Weighted clusters for the mixed-field Ising antiferromagnet on the square lattice, g = 4, h = 1.5

Spins 1/2 with Pauli matrices X, Y, Z sit on the infinite square lattice. Its 2D cell has one site (A), and A(1,0) is A shifted by (1,0) cells. Each cell's two bonds are equivalent, with J = 1: A–A(1,0), A–A(0,1).
H = Σ J ZᵢZⱼ − h Σ Xᵢ − g Σ Zᵢ counts each bond once, with g = 4 and h = 1.5. Bound the ground-state energy per site, e.

Bounds are rounded outwards (lower ones down, upper ones up), and a tiny safety margin can shift even round values. Gaps and percentages come from the printed numbers.

Let z be the mean of ⟨ZZ⟩ over the bonds, x that of ⟨X⟩ over the sites and m that of ⟨Z⟩ over the sites. Then e = 2z − 1.5 x − 4m. A site's X term anticommutes with its half of its bonds plus its Z term, of norm 6. Their squares add, so e ≥ −√(1.5² + 6²) ≥ −6.1847.

Any state bounds e from above. These repeat a unit along the given cell vectors, perhaps with commuting or disjoint gates on top, so that interval arithmetic can evaluate them on the infinite lattice.
optimized unit | repeated by | e ≤
two unentangled spins | (1,1) (1,−1) | −2.9036
two spins with 4 commuting gates exp(−iθSᶻSᶻ), one a bond, in local axes | (1,1) (1,−1) | −2.9613
one 16-site cluster | (4,0) (1,4) | −2.9513
one 16-site cluster joined by three 4-site gates | (4,0) (0,4) | −2.9721

For Anderson's cluster bound, spread one cell's total couplings, 2 for z, −1.5 for x and −4 for m, over the matching terms in a cluster, to make an operator W. Averaged over its symmetry copies, ⟨W⟩ = e in the ground state, so e ≥ λ for its lowest eigenvalue λ. The weights can be tuned, and other terms added with weights that cancel over equivalent places, since neither changes that average. These are six of 37 clusters tried with tuned weights, each the best trade-off of bound and simplicity in its size range, except III, picked as a weaker contrast:
I, A with its four neighbours: A, A(1,0), A(−1,0), A(0,1), A(0,−1)
II, a square with two of its eight neighbours and one further site: A, A(1,0), A(1,1), A(0,1), A(−1,1), A(0,2), A(−1,2)
III, a bond with two of its six neighbours and four further sites: A, A(1,0), A(−1,0), A(2,0), A(−2,0), A(3,0), A(−3,0), A(4,0)
IV, A with its four neighbours and four further sites: A, A(1,0), A(−1,0), A(0,1), A(0,−1), A(1,1), A(1,−1), A(−1,1), A(−1,−1)
V, A with its four neighbours and six further sites: A, A(−1,0), A(1,0), A(0,1), A(0,−1), A(−1,1), A(−1,−1), A(1,1), A(1,−1), A(0,2), A(0,−2)
VI, a square with its eight neighbours: A, A(1,0), A(1,1), A(0,1), A(−1,0), A(0,−1), A(2,0), A(1,−1), A(−1,1), A(0,2), A(2,1), A(1,2)

The table has certified lower bounds on e, with the number of free weights in brackets. The gap is from a row's best bound to the best trial state's energy, relative to that energy's magnitude, 2.9721.
cluster | sites | bonds | equal weights | tuned weights | added pair terms | added three-site terms | gap | seconds
I | 5 | 4 | −4.5764 | −3.0058 (2) | −3.0058 (3) | none free | 1.1% | 0.1
II | 7 | 8 | −3.3590 | −2.9979 (5) | −2.9913 (20) | −2.9904 (72) | 0.62% | 0.9
III | 8 | 7 | −3.1510 | −3.0360 (9) | −3.0359 (54) | not run | 2.1% | 0.6
IV | 9 | 12 | −3.1048 | −2.9909 (5) | −2.9869 (20) | −2.9863 (92) | 0.48% | 15
V | 11 | 14 | −3.4726 | −2.9857 (12) | −2.9788 (70) | not run | 0.23% | 18
VI | 12 | 16 | −3.1849 | −2.9829 (4) | −2.9787 (27) | not run | 0.22% | 7
On VI, tuned weights close 95% of the gap from −3.1849 and added pair terms 2.0%. The 7 sites of II beat the 8 of III by 0.0455.

Number the sites of IV from 1 to 9. Each row's terms share its weight evenly.
for | terms | equal weight | mean in a ground state of that W | tuned weight
z | 1–2, 1–3, 1–4, 1–5 | 2/3 | −0.191 | 1.54
z | 2–6, 2–7, 3–8, 3–9, 4–6, 4–8, 5–7, 5–9 | 4/3 | 0.089 | 0.46
x | 1 | −1/6 | 0.625 | −0.85
x | 2, 3, 4, 5 | −2/3 | 0.877 | −0.58
x | 6, 7, 8, 9 | −2/3 | 0.499 | −0.07
m | 1 | −4/9 | 0.489 | −1.74
m | 2, 3, 4, 5 | −16/9 | 0.210 | −1.88
m | 6, 7, 8, 9 | −16/9 | 0.835 | −0.38
Equal weights let m be 0.210 on site 2 but 0.835 on the equivalent site 6. Tuning gives these two terms the weights −0.47 and −0.095, and both means become 0.568 in a mixture of the tuned W's lowest states. With these rounded weights, interval Cholesky factorization proves W ≥ −2.9919, so e ≥ −2.9919. The table's −2.9909 comes from a separate certificate, with the weights tuned to seven decimals.

That optimum still tells apart operators that the lattice makes equivalent. Added terms equalize the set below, the best of up to four tried, using one of the 15 further free weights.
added terms | mean beforehand | weight
Z₁Z₆, Z₁Z₇, Z₁Z₈, Z₁Z₉ | 0.381 | −0.099
Z₃Z₄, Z₃Z₅, Z₂Z₄, Z₂Z₅ | 0.428 | 0.099
The eight earlier weights are now 1.719, 0.281, −1.046, −0.386, −0.068, −1.969, −1.828, −0.203. With this rounding, W ≥ −2.9882, so e ≥ −2.9882, a gain of 0.0037. The table's −2.9869 comes from a separate certificate, with all 20 free weights tuned to seven decimals.

The best lower bound is the table's entry for VI with added pair terms, whose certificate isn't printed. So −2.9787 ≤ e ≤ −2.9721, which is 0.0685 to 0.0751 below the unentangled state's −2.9036. Diagonalizing 16 sites with periods (4,0) (0,4) gives an uncertified −2.9769.
uncertified mean | optimum of cluster VI | best trial state | difference × coefficient in e
z | 0.2337 | 0.2742 | 0.0810
x | 0.7465 | 0.7498 | −0.0050
m | 0.5816 | 0.5990 | −0.0696
The last column adds up to 0.0064, which differs from cluster VI's gap of 0.0066 owing to rounding.

Retuning cluster V, without added terms, at other values of h gives these bounds, beside its uncertified means:
h | e ≥ | z | x | m
0 | −2.0001 | −0.21 | −0.003 | 0.40
0.5 | −2.2926 | 0.24 | 0.63 | 0.62
1 | −2.6245 | 0.23 | 0.70 | 0.60
2 | −3.3691 | 0.19 | 0.79 | 0.55
2.5 | −3.7696 | 0.17 | 0.82 | 0.52
3.5 | −4.6086 | 0.13 | 0.86 | 0.47
Used as a trial state at another h, the original ground state has energy e + (−x)(h − 1.5), which can't be below that row's bound. Since e ≤ −2.9721, h = 2 gives x ≤ (−3.3691 + 2.9721)/(−0.5) ≤ 0.794 and h = 1 gives x ≥ (−2.6245 + 2.9721)/0.5 ≥ 0.695.